Raising a lower bound with cutting planes, one fixed square at a time: 6 electrons in 5 orbitals of silylamine with its N–Si bond stretched to 3.55 Å

Silylamine (H₅NSi, SMILES N[SiH3]), with its N–Si bond stretched from 1.72 to 3.55 Å. Bond lengths in Å: Si–H7 1.46. We keep 6 electrons in 5 atom-centred combinations of RHF/6-31G orbitals, and freeze the other 20. They are 1 = sp(Si→H7), 2 = s(H7), 3 = sp(N), 4 = p(N→Si), 5 = p(Si→N).

Let a_p and b_p remove an up and a down electron from orbital p, and E_pq = a_p†a_q + b_p†b_q. Then H = Σ h_pq E_pq + ½ Σ (pq|rs) (E_pq E_rs − δ_qr E_ps) is defined by these rounded integrals, with h_pq = h_qp and (pq|rs) = (qp|rs) = (rs|pq). Any others are set to zero. That can drop small repulsion integrals, apart from their mean field, which we add to h. With that and the rounding, this H is only a model of the active space. Energies are in millihartree.
h11 = −1468, h22 = −1548, h33 = −2325, h44 = −2114, h55 = −1453, h12 = −325, h13 = −3, h14 = 3, h15 = −109, h23 = 3, h24 = 3, h25 = 20, h34 = −112, h35 = −28, h45 = −10
(11|11) = 471, (11|22) = 387, (11|33) = 151, (11|44) = 157, (11|55) = 356, (22|22) = 807, (22|33) = 132, (22|44) = 133, (22|55) = 266, (33|33) = 753, (33|44) = 580, (33|55) = 187, (44|44) = 648, (44|55) = 198, (55|55) = 376
(12|12) = 12, (15|15) = 42, (25|25) = 4, (34|34) = 61, (45|45) = 5
(11|12) = 20, (11|13) = −2, (11|15) = 13, (11|25) = −4, (11|34) = 10, (11|35) = −3, (11|45) = −12, (22|12) = 13, (22|14) = 3, (22|15) = 2, (22|24) = −7, (22|25) = −19, (22|34) = 7, (22|35) = −2, (22|45) = −9, (33|14) = −2, (33|15) = 14, (33|25) = 3, (33|34) = 7, (33|35) = 3, (33|45) = −11, (44|12) = −2, (44|14) = −2, (44|15) = 12, (44|25) = 3, (44|34) = 29, (44|45) = −7, (55|15) = 18, (55|25) = 4, (55|34) = 16, (55|35) = −2, (55|45) = −3
(12|25) = −2, (14|15) = −4, (15|34) = 2, (15|45) = 2, (34|35) = −2, (34|45) = 3

E₀ is the lowest energy of this finite-basis H for 6 electrons with total spin 0. ⟨H⟩ is linear in the moments γ_pq = ⟨E_pq⟩ and Γ(pq|rs) = ⟨E_pq E_rs⟩ − δ_qr γ_ps, the spin-free one- and two-electron reduced density matrices (RDMs). As H is real, we can take the state to be real, with γ_pq = γ_qp and Γ(pq|rs) = Γ(rs|pq) = Γ(qp|sr). Minimizing ⟨H⟩ over all values of the moments that meet a chosen set of necessary conditions is a semidefinite program, and gives a lower bound (the variational 2-RDM method, or bootstrap).

Our operators are the excitations E_pq, the triplet excitations M_pq = √6 b_p†a_q, the singlet pairs S_pq = b_q a_p + b_p a_q, the triplet pairs T_pq = √6 a_q a_p, the hole pairs S† and T†, and c_p = √2 a_p and c†. The square roots only clear fractions. Averaging a state over all directions of its spin leaves γ and Γ unchanged, so we always do so, for trial states too. Then γ and Γ determine the averages of our operators' products. Normal ordering gives
⟨S_pq†S_rs⟩ = Γ(pr|qs) + Γ(ps|qr)
For holes, add 2δ_pq w_rs + 2δ_rs w_pq − δ_ps w_rq − δ_rq w_ps to each Γ(pq|rs), where w = δ − γ.

The N-representability conditions that we impose are:
- Sum rules, two for the number of electrons and one for the total spin: Σ γ_pp = 6, Σ_r Γ(pq|rr) = 5γ_pq and Σ_r Γ(pr|rq) = −γ_pq.
- Box bounds: 0 ≤ γ_pp ≤ 2, 0 ≤ Γ(pp|qq) ≤ 4, and any other γ is within ±1 and Γ within ±2.
- ⟨A†A⟩ ≥ 0 for each single operator A above.
- The square O†O has ⟨O†O⟩ ≥ 0 for every real combination O of the operators in a chosen basis, so that their moment matrix ⟨A†B⟩ is positive semidefinite. It has a block for each type of operator, and the constant 1 counts as type E. Complete blocks give the P (S, T), Q (S†, T†) and G (E, M) conditions.

This H is small enough to diagonalize, so we do that first. To make a trial state, we take the main kets of the exact lowest state, and optimize and round their amplitudes. This trial state, which we don't normalize, gives an upper bound. In its kets, pq creates the singlet pair a_p†b_q† + a_q†b_p†, and pp creates a_p†b_p†.
ψ = 100|12 33 45⟩ + 86|22 33 45⟩ + 74|11 33 45⟩ + 39|12 33 44⟩ + 32|22 33 44⟩ + 31|11 33 44⟩ + 21|12 33 55⟩ + 19|22 33 55⟩ − 18|12 35 44⟩ − 16|22 35 44⟩ + 15|11 33 55⟩ − 14|11 24 33⟩ − 13|11 35 44⟩ + 11|14 22 33⟩ + 5|15 24 33⟩ − 5|24 33 55⟩ − 4|12 44 55⟩ − 4|22 44 55⟩ − 3|11 44 55⟩ − 3|12 34 55⟩ − 3|22 34 55⟩ − 2|11 34 55⟩
Its energy is U ≈ −7508.038, and its correlation energy, counted from the determinant of its most occupied natural orbitals, is 99. The orbitals hold 0.95, 1.06, 1.97, 1.08 and 0.95 electrons, each rounded separately. By the gap we mean U minus the lower bound, and by a gain or loss a rise or fall of the lower bound. We also solve with complete blocks beforehand, and use that bound and E₀ to judge our progress and decide when to stop.

We start with these operators in the basis:
Complete blocks: M, T†
The bound is then −7633.2.

Instead of enlarging the basis, we now add cutting planes: single conditions ⟨O†O⟩ ≥ 0, in which O has up to 3 terms with fixed coefficients. The most violated cut on a few operators is the lowest eigenvector of their moment matrix at the minimizer. We also try 1 − θ times that matrix plus θ times the trial state's, which favours an O that nearly annihilates ψ. The eigenvectors are scaled and rounded to integers.

If the square averages to −v at the minimizer and to s in ψ, then moving the minimizer a fraction v/(v + s) of the way to ψ satisfies the cut. So its gain has the ceiling gap × v/(v + s). At each step we search all the operators, in the basis or not, for small sets that give a violated cut, and shortlist up to ten by cheap estimates that use ψ. We make their cuts for θ = 0, 0.5, 0.8 and 0.95, and discard any that the minimizer satisfies. We try the rest by solving again, and keep the best. Those that we show or work through are picked afterwards: the winner, and a random sample that favours cuts from the same set. Choices are made before rounding, and ties or very near ties are broken arbitrarily. Gains, losses and computed bounds follow from the rounded gaps, so a very small gain or loss shows as zero. Moments, matrix entries, weights and other diagnostics are each rounded from unrounded values, so they can disagree in the last digits, or show as zero when small. Numbers are computed in floating point unless they are called proved. Proved bounds are rounded outwards, and the windows between them come from the printed numbers, as do percentages. By the minimizer we mean the optimal moments, taken near their analytic centre if they aren't unique.

The dual solution is a certificate: it writes ⟨H⟩ as the bound plus nonnegative terms, such as weighted squares. A term's slack is its value in ψ, so the slacks add up to the gap and show where the bound, or ψ, falls short. In a tight certificate, an operator's square can therefore have a large weight only if the operator nearly annihilates ψ. A certificate's split into squares isn't unique, so squares that we quote in different places can come from different splits.

Step 1. The gap is 125.2. We try 16 cuts, and show 7.
Slack in each block or other part of the certificate, leaving out any that rounds to zero: box bounds 11, single operators 62, M 51, T† 1.
Terms with most slack, taking at most one from each block: the square of S22† with weight 57 has 39; the square of M34 − 0.81 M43 + 0.58 M54 − 0.44 M35 + … with weight 13 has 17.
The minimizer has Γ(22|22) = 0 (0.46 in ψ). For A = S22 and B = S12,
⟨A†A⟩ = 2Γ(22|22) = 0
⟨A†B⟩ = 2Γ(12|22) = 0.736, ⟨B†B⟩ = Γ(11|22) + Γ(12|21) = 1.41
In ψ, these entries are 0.926; 1.047, 1.191.
θ | O | ⟨O†O⟩ | in ψ | ceiling | gain
0 | 2A − B | −1.5 | 0.71 | 85 | 19.5
0.5 | 3A − 2B | −3.2 | 0.53 | 107 | 12.9
0.8 | 4A − 3B | −5.0 | 0.41 | 116 | 9.0
0.95 | 6A − 5B | −8.9 | 0.29 | 121 | 5.4
0.95 | 7 S11 − 6 S22 | −11 | 1.6 | 109 | 3.3
0.95 | 6 S22† − 5 S11† | −13 | 0.1 | 124 | 6.8
0 | 2 S22† + S12† | −2.5 | 0.32 | 111 | 48.6
We keep the square of 2 S22† + S12†. The operator S12† + 1.1 S22† puts an electron into the bonding combination of sp(Si→H7) and s(H7), φ1 + 1.1φ2 (where φ_p is orbital p), which already holds 1.98 electrons. So its square averages to only 0.033 in ψ, against 1.2 for S12† alone.

Step 2. The gap is 76.6. We try 13 cuts, and show 4.
Terms with most slack: the square of M43 − 0.89 M34 − 0.51 M44 + 0.48 M35 + … with weight 12 has 21; the square of S22† + 0.5 S12† with weight 111 has 9.
The minimizer has Γ(34|34) = −0.51 (−0.01 in ψ; coefficient 61 in ⟨H⟩, counting every term with this moment) and Γ(33|33) = 1.28 (1.94 in ψ). For A = S33† and B = S44†,
⟨A†A⟩ = 4 − 4γ33 + 2Γ(33|33) = 0
⟨A†B⟩ = 2Γ(34|34) = −1.02, ⟨B†B⟩ = 4 − 4γ44 + 2Γ(44|44) = 0
In ψ, these entries are 0.003; −0.016, 0.08.
θ | O | ⟨O†O⟩ | in ψ | ceiling | gain
0 | A + B | −2.0 | 0.05 | 75 | 29.8
0.95 | 2A + B | −4.1 | 0.03 | 76 | 29.8
0.8 | 4 S11† + 3 S12† + 2 S55† | −16 | 1.8 | 69 | 13.5
0 | S34† + S44† | −1.2 | 0.11 | 70 | 9.8
We keep the square of S33† + S44†. Since S33† puts an electron into the nearly full sp(N), it nearly annihilates ψ, and its square averages to only 0.0031 there.

Step 3. The gap is 46.8. We try 18 cuts, and show 8.
The minimizer has γ55 = 1.11 (0.95 in ψ) and Γ(15|15) = −0.18 (0.00 in ψ; coefficient 42 in ⟨H⟩). For A = S55†, B = S11† and C = S45†,
⟨A†A⟩ = 4 − 4γ55 + 2Γ(55|55) = 0
⟨A†B⟩ = 2Γ(15|15) = −0.35, ⟨B†B⟩ = 4 − 4γ11 + 2Γ(11|11) = 0.52
⟨A†C⟩ = −2γ45 + 2Γ(45|55) = −0.52, ⟨B†C⟩ = 2Γ(14|15) = 0.03, ⟨C†C⟩ = 2 − γ44 − γ55 + Γ(44|55) + Γ(45|54) = 1.50
In ψ, these entries are 0.309; 0.0076, 0.915; −0.6905, 0, 1.749.
θ | O | ⟨O†O⟩ | in ψ | ceiling | gain
0 | 3A + B + C | −3.1 | 1.3 | 33 | 6.1
0.5 | 5A + 2C + B | −7.3 | 1.9 | 37 | 5.2
0.8 | 8A + 3C + B | −16 | 3.4 | 39 | 4.0
0.95 | 5A + 2C | −4.4 | 0.91 | 39 | 1.5
0.8 | 5 S22 − 4 S12 | −8.7 | 0.32 | 45 | 5.2
0.8 | 5 S11† + 4 S12† + S55† | −11 | 0.7 | 44 | 7.5
0.95 | 9 S44† + 2 S45† | −15 | <0.1 | 47 | 8.1
0.95 | 2 S44† − S55† | −0.75 | 0.038 | 45 | 7.0
We keep the square of 9 S44† + 2 S45†. To see why S44† and S45† go together, note that S44†|12 33 55⟩ = −S45†|12 33 45⟩. These kets have amplitudes 21 and 100 in ψ, so they cancel in S44† + 0.21 S45†. Its square averages to 0.00048 in ψ, against 0.080 for S44† alone.

Step 4. The gap is 38.7. We try 14 cuts, and show 8.
Slack by part: single operators 2.8, M 25.6, cuts 9.8, T† 0.5.
Terms with most slack: the square of M52 − 0.52 M51 + 0.41 M24 + 0.4 M14 + … with weight 22 has 9; the square of S22† + 0.5 S12† with weight 111 has 9.
The minimizer has Γ(15|15) = −0.20 (0.00 in ψ; coefficient 42 in ⟨H⟩) and γ55 = 1.10 (0.95 in ψ). For A = S11†, B = S55† and C = S12†,
⟨A†A⟩ = 4 − 4γ11 + 2Γ(11|11) = 0.58
⟨A†B⟩ = 2Γ(15|15) = −0.406, ⟨B†B⟩ = 4 − 4γ55 + 2Γ(55|55) = 0
⟨A†C⟩ = −2γ12 + 2Γ(11|12) = −0.96, ⟨B†C⟩ = 2Γ(15|25) = −0.147, ⟨C†C⟩ = 2 − γ11 − γ22 + Γ(11|22) + Γ(12|21) = 1.25
In ψ, these entries are 0.92; 0.01, 0.31; −1.04, 0.00, 1.18.
θ | O | ⟨O†O⟩ | in ψ | ceiling | gain
0 | 2A + 2B + C | −4.1 | 2.0 | 26.0 | 4.5
0.5 | 3A + 2C + 2B | −7.3 | 1.9 | 31 | 5.8
0.8 | 5A + 4C + 2B | −14 | 1.7 | 35 | 6.3
0.95 | 13A + 11C + B | −39 | 1.4 | 37 | 2.2
0 | 3 S22 − 2 S12 + S55 | −2.7 | 0.61 | 32 | 4.8
0.95 | 5 S55† + 2 S45† | −5.6 | 0.91 | 33 | 1.6
0 | S34† + S44† | −0.53 | 0.11 | 32 | 2.3
0 | 3 S55† + S45† | −2.0 | 0.39 | 32 | 1.6
We keep the square of 5 S11† + 4 S12† + 2 S55†. The operator S12† + 0.9 S11† puts an electron into the bonding combination of s(H7) and sp(Si→H7), φ2 + 0.9φ1, which already holds 1.98 electrons. So its square averages to only 0.055 in ψ, against 1.2 for S12† alone.

Step 5. The gap is 32.4. We try 14 cuts, and show 7.
The minimizer has Γ(22|22) = 0.28 (0.46 in ψ). For A = S22, B = S12 and C = S55,
⟨A†A⟩ = 2Γ(22|22) = 0.56
⟨A†B⟩ = 2Γ(12|22) = 0.914, ⟨B†B⟩ = Γ(11|22) + Γ(12|21) = 1.26
⟨A†C⟩ = 2Γ(25|25) = −0.07, ⟨B†C⟩ = 2Γ(15|25) = 0.05, ⟨C†C⟩ = 2Γ(55|55) = 0.17
In ψ, these entries are 0.926; 1.0469, 1.1906; 0, 0.003, 0.09.
θ | O | ⟨O†O⟩ | in ψ | ceiling | gain
0 | 3A − 2B + C | −1.3 | 0.61 | 22.1 | 2.9
0.5 | 4A − 3B + C | −2.3 | 0.48 | 26.8 | 3.7
0.8 | 6A − 5B + C | −4.4 | 0.35 | 30 | 3.4
0.95 | 7A − 6B + C | −5.4 | 0.35 | 30 | 3.0
0 | 4 S22† + 3 S12† | −1.6 | 0.01 | 32 | 2.8
0.5 | 5 S55† + 2 S15† + 2 S45† | −5.0 | 0.35 | 30 | 1.6
0.5 | 2 S34† + 2 S44† − S55† | −1.3 | 0.05 | 31 | 1.4
We keep the square of 4 S22 − 3 S12 + S55. The operator S12 − 0.9 S22 takes an electron from the antibonding combination of sp(Si→H7) and s(H7), φ1 − 0.9φ2, which holds only 0.03 electrons. So its square averages to only 0.056 in ψ, against 1.2 for S12 alone.

Step 6. The gap is 28.72. We try 10 cuts, and show 4.
Terms with most slack: the square of S22† + 0.5 S12† with weight 95 has 8; the square of M52 + 0.78 M41 − 0.67 M51 + 0.66 M12 + … with weight 13 has 4.3.
The minimizer has Γ(22|22) = 0.31 (0.46 in ψ) and Γ(12|22) = 0.46 (0.52 in ψ; coefficient 26 in ⟨H⟩). For A = S22† and B = S12†,
⟨A†A⟩ = 4 − 4γ22 + 2Γ(22|22) = 0.67
⟨A†B⟩ = −2γ12 + 2Γ(12|22) = −0.987, ⟨B†B⟩ = 2 − γ11 − γ22 + Γ(11|22) + Γ(12|21) = 1.26
In ψ, these entries are 0.682; −0.898, 1.183.
θ | O | ⟨O†O⟩ | in ψ | ceiling | gain
0 | 4A + 3B | −1.6 | 0.01 | 28.5 | 4.22
0.8 | 5 E55 − 3 E22 − 2 E12 | −4.1 | 2.7 | 17.3 | 0.85
0.5 | 5 S22 − 4 S12 | −0.94 | 0.32 | 21.4 | 0.74
0.8 | S33† − S34† | −0.21 | 0.009 | 27.5 | 0.60
We keep the square of 4 S22† + 3 S12†. The operator S22† + 0.9 S12† puts an electron into the bonding combination of s(H7) and sp(Si→H7), φ2 + 0.9φ1, which already holds 1.98 electrons. So its square averages to only 0.024 in ψ, against 0.68 for S22† alone.

Step 7. The gap is 24.50. We try 16 cuts, and show 5.
The minimizer has Γ(33|33) = 1.52 (1.94 in ψ). For A = S33† and B = S34†,
⟨A†A⟩ = 4 − 4γ33 + 2Γ(33|33) = 0
⟨A†B⟩ = −2γ34 + 2Γ(33|34) = 0.146, ⟨B†B⟩ = 2 − γ33 − γ44 + Γ(33|44) + Γ(34|43) = 0
In ψ, these entries are 0.003; −0.002, 0.002.
θ | O | ⟨O†O⟩ | in ψ | ceiling | gain
0 | A − B | −0.29 | 0.009 | 23.8 | 0.81
0 | 4 E22 − 3 E55 − 2 E21 | −3.3 | 2.4 | 14.2 | 0.77
0.8 | 11 S22† + 8 S12† | −0.82 | 0.22 | 19.3 | 0.60
0.5 | 5 S15† + 4 S25† | −3.4 | 0.83 | 19.7 | 1.02
0 | 3 S34† + 3 S44† + S45† | −4.0 | 0.13 | 23.7 | 3.17
We keep the square of 3 S34† + 3 S44† + S45†. Since S34† puts an electron into the nearly full sp(N), it nearly annihilates ψ, and its square averages to only 0.0017 there.

Step 8. The gap is 21.33. We try 15 cuts, and show 7.
Terms with most slack: the square of M41 − 0.72 M42 − 0.24 M31 + 0.15 M32 + … with weight 40 has 4.2; the square of S22† + 0.5 S12† with weight 40 has 3.2.
The minimizer has Γ(11|55) = 0.71 (0.88 in ψ) and γ55 = 1.01 (0.95 in ψ). For A = S15† and B = S25†,
⟨A†A⟩ = 2 − γ11 − γ55 + Γ(11|55) + Γ(15|51) = 0.34
⟨A†B⟩ = −γ12 + Γ(12|55) + Γ(15|52) = −0.511, ⟨B†B⟩ = 2 − γ22 − γ55 + Γ(22|55) + Γ(25|52) = 0.55
In ψ, these entries are 0.5115; −0.5137, 0.537.
θ | O | ⟨O†O⟩ | in ψ | ceiling | gain
0 | 4A + 3B | −1.9 | 0.69 | 15.6 | 1.22
0.5 | 6A + 5B | −4.7 | 1.0 | 17.6 | 1.43
0.8 | A + B | −0.13 | 0.021 | 18.4 | 1.40
0 | 5 S22† + 3 S12† | −0.49 | 0.76 | 8.4 | 1.38
0 | S33† + S34† | −0.20 | <0.001 | 21.3 | 2.59
0 | 5 S33† − S45† | −1.5 | 1.1 | 12.3 | 0.92
0.5 | 2 S34† − S44† | −0.26 | 0.040 | 18.5 | 1.57
We keep the square of S33† + S34†.

Step 9. The gap is 18.74. We try 16 cuts, and show 5.
Slack by part: single operators 0.7, M 11.1, cuts 6.1, T† 0.8.
The minimizer has γ22 = 1.088 (1.061 in ψ) and Γ(22|22) = 0.42 (0.46 in ψ). For A = S22† and B = S12†,
⟨A†A⟩ = 4 − 4γ22 + 2Γ(22|22) = 0.4835
⟨A†B⟩ = −2γ12 + 2Γ(12|22) = −0.8059, ⟨B†B⟩ = 2 − γ11 − γ22 + Γ(11|22) + Γ(12|21) = 1.2894
In ψ, these entries are 0.68186; −0.8976, 1.1827.
θ | O | ⟨O†O⟩ | in ψ | ceiling | gain
0 | 5A + 3B | −0.48 | 0.76 | 7.3 | 1.12
0.5 | 3A + 2B | −0.16 | 0.10 | 11.5 | 1.95
0.8 | 11A + 8B | −0.81 | 0.22 | 14.7 | 0.78
0.8 | 7 E22 − 5 E21 − 3 E55 | −7.3 | 2.6 | 13.8 | 1.62
0.95 | 19 S33† − S45† | −7.9 | 0.08 | 18.6 | 0.75
We keep the square of 3 S22† + 2 S12†. Note that S22†|11 33 45⟩ = −S12†|12 33 45⟩. These kets have amplitudes 74 and 100 in ψ, so they cancel in S22† + 0.74 S12†. Its square averages to 0.0010 in ψ, against 0.68 for S22† alone.

Step 10. The gap is 16.79. We try 18 cuts, and show 7.
The minimizer has Γ(11|55) = 0.68 (0.88 in ψ) and Γ(25|52) = −0.60 (−0.46 in ψ; coefficient 4 in ⟨H⟩). For A = S15† and B = S25†,
⟨A†A⟩ = 2 − γ11 − γ55 + Γ(11|55) + Γ(15|51) = 0.3954
⟨A†B⟩ = −γ12 + Γ(12|55) + Γ(15|52) = −0.5152, ⟨B†B⟩ = 2 − γ22 − γ55 + Γ(22|55) + Γ(25|52) = 0.5986
In ψ, these entries are 0.5115; −0.5137, 0.537.
θ | O | ⟨O†O⟩ | in ψ | ceiling | gain
0 | 5A + 4B | −1.1 | 0.83 | 9.6 | 0.27
0.5 | 7A + 6B | −2.4 | 1.2 | 11.2 | 0.29
0.8 | 10A + 9B | −4.7 | 2.2 | 11.4 | 0.28
0.95 | A + B | −0.036 | 0.021 | 10.6 | 0.15
0.8 | 8 E22 − 6 E21 − 3 E55 | −7.6 | 2.9 | 12.2 | 1.42
0.95 | 20 S33† − S45† | −7.2 | 0.05 | 16.7 | 0.66
0.5 | 17 S34† + S45† | −2.3 | 0.40 | 14.3 | 0.28
We keep the square of 8 E22 − 6 E21 − 3 E55. The operator E21 − 0.9 E22 takes an electron from the antibonding combination of sp(Si→H7) and s(H7), φ1 − 0.9φ2, which holds only 0.03 electrons. So its square averages to only 0.070 in ψ, against 1.5 for E21 alone.

Step 11. The gap is 15.37. We try 16 cuts, and show 8.
Terms with most slack: the square of M41 − 0.79 M42 − 0.34 M31 + 0.3 M32 + … with weight 34 has 2.8; the square of S22† + 0.67 S12† with weight 120 has 1.3.
The minimizer has Γ(33|33) = 1.81 (1.94 in ψ) and Γ(34|35) = 0.14 (0.04 in ψ; coefficient −4 in ⟨H⟩). For A = S33† and B = S45†,
⟨A†A⟩ = 4 − 4γ33 + 2Γ(33|33) = 0
⟨A†B⟩ = 2Γ(34|35) = 0.276, ⟨B†B⟩ = 2 − γ44 − γ55 + Γ(44|55) + Γ(45|54) = 1.66
In ψ, these entries are 0.0031; 0.0735, 1.75.
θ | O | ⟨O†O⟩ | in ψ | ceiling | gain
0 | 5A − B | −1.1 | 1.1 | 7.7 | 0.19
0.5 | 8A − B | −2.8 | 0.77 | 12.1 | 0.46
0.8 | 13A − B | −5.5 | 0.36 | 14.4 | 0.67
0.95 | 19A − B | −8.8 | 0.08 | 15.2 | 0.80
0.8 | 7 S11 − 6 S22 − 2 S15 | −3.0 | 0.19 | 14.5 | 0.53
0.5 | 5 S11† + 4 S12† | −1.4 | 0.27 | 12.9 | 0.41
0.95 | 7 S22† − 6 S11† | −1.8 | 0.14 | 14.3 | 0.31
0 | 4 S15† + 3 S25† | −1.3 | 0.69 | 10.0 | 0.54
We keep the square of 19 S33† − S45†. Note that S33†|12 44 55⟩ = −S45†|12 33 45⟩. These kets have amplitudes −4 and 100 in ψ, so they cancel in S33† − 0.04 S45†. Its square averages to 0.000032 in ψ, against 0.0031 for S33† alone.

Steps 12 to 17, showing only what we keep:
step | gap | θ | O | ⟨O†O⟩ | in ψ | ceiling | gain
12 | 14.57 | 0.95 | 25 S34† + S45† | −10 | 0.1 | 14.4 | 1.74
13 | 12.83 | 0 | 6 S11† + 5 S12† + S55† | −0.91 | 0.65 | 7.5 | 0.51
14 | 12.32 | 0.5 | 6 S15† + 5 S25† | −1.4 | 1.0 | 7.2 | 0.62
15 | 11.70 | 0.8 | 4 S33† + S44† | −0.33 | 0.004 | 11.6 | 0.56
16 | 11.14 | 0.95 | 5 S34† + 4 S44† + S45† | −1.0 | 0.01 | 11.0 | 0.62
17 | 10.52 | 0 | 5 S44 − 2 S34 − 2 S45 | −1.1 | 0.44 | 7.5 | 0.27

With 17 cuts, the bound is −7518.29 and the gap is 10.25. We stop here to keep the program small. These are the cuts' weights in the final certificate, and what each is now worth:
step | gain when added | weight now | loss if removed now
1 | 48.6 | 0 | 0.00
2 | 29.8 | 0 | 0.00
3 | 8.1 | 1.1 | 6.01
4 | 6.3 | 0 | 0.00
5 | 3.7 | 1.7 | 2.71
6 | 4.22 | 3.9 | 0.52
7 | 3.17 | 0 | 0.00
8 | 2.59 | 2.6 | 0.02
9 | 1.95 | 7.8 | 0.82
10 | 1.42 | 0.55 | 3.22
11 | 0.80 | 0.24 | 0.87
12 | 1.74 | 0.30 | 1.92
13 | 0.51 | 1.1 | 1.07
14 | 0.62 | 0.80 | 0.74
15 | 0.56 | 3.6 | 1.24
16 | 0.62 | 1.2 | 0.87
17 | 0.27 | 0.31 | 0.27
Putting the cuts' terms into the basis instead (19 more operators), so that the solver can choose the coefficients, leaves a gap of 7.18.

Completing every block, which gives all of P, Q and G, would leave a gap of 1.706. Adding the T1 and T2 conditions as well, ⟨O†O + OO†⟩ ≥ 0 for every cubic O, would leave 0.709.

The sum-of-squares certificate for the conditions that we chose, rounded to rational numbers and verified in exact arithmetic, proves E₀ ≥ −7518.30.

With the trial state, we have proved −7518.30 ≤ E₀ ≤ −7508.03, a window of 10.27, or 10% of ψ's correlation energy. Our earlier diagonalization gave E₀ ≈ −7508.75, so the lower bound is off by 9.55 and the upper by 0.72.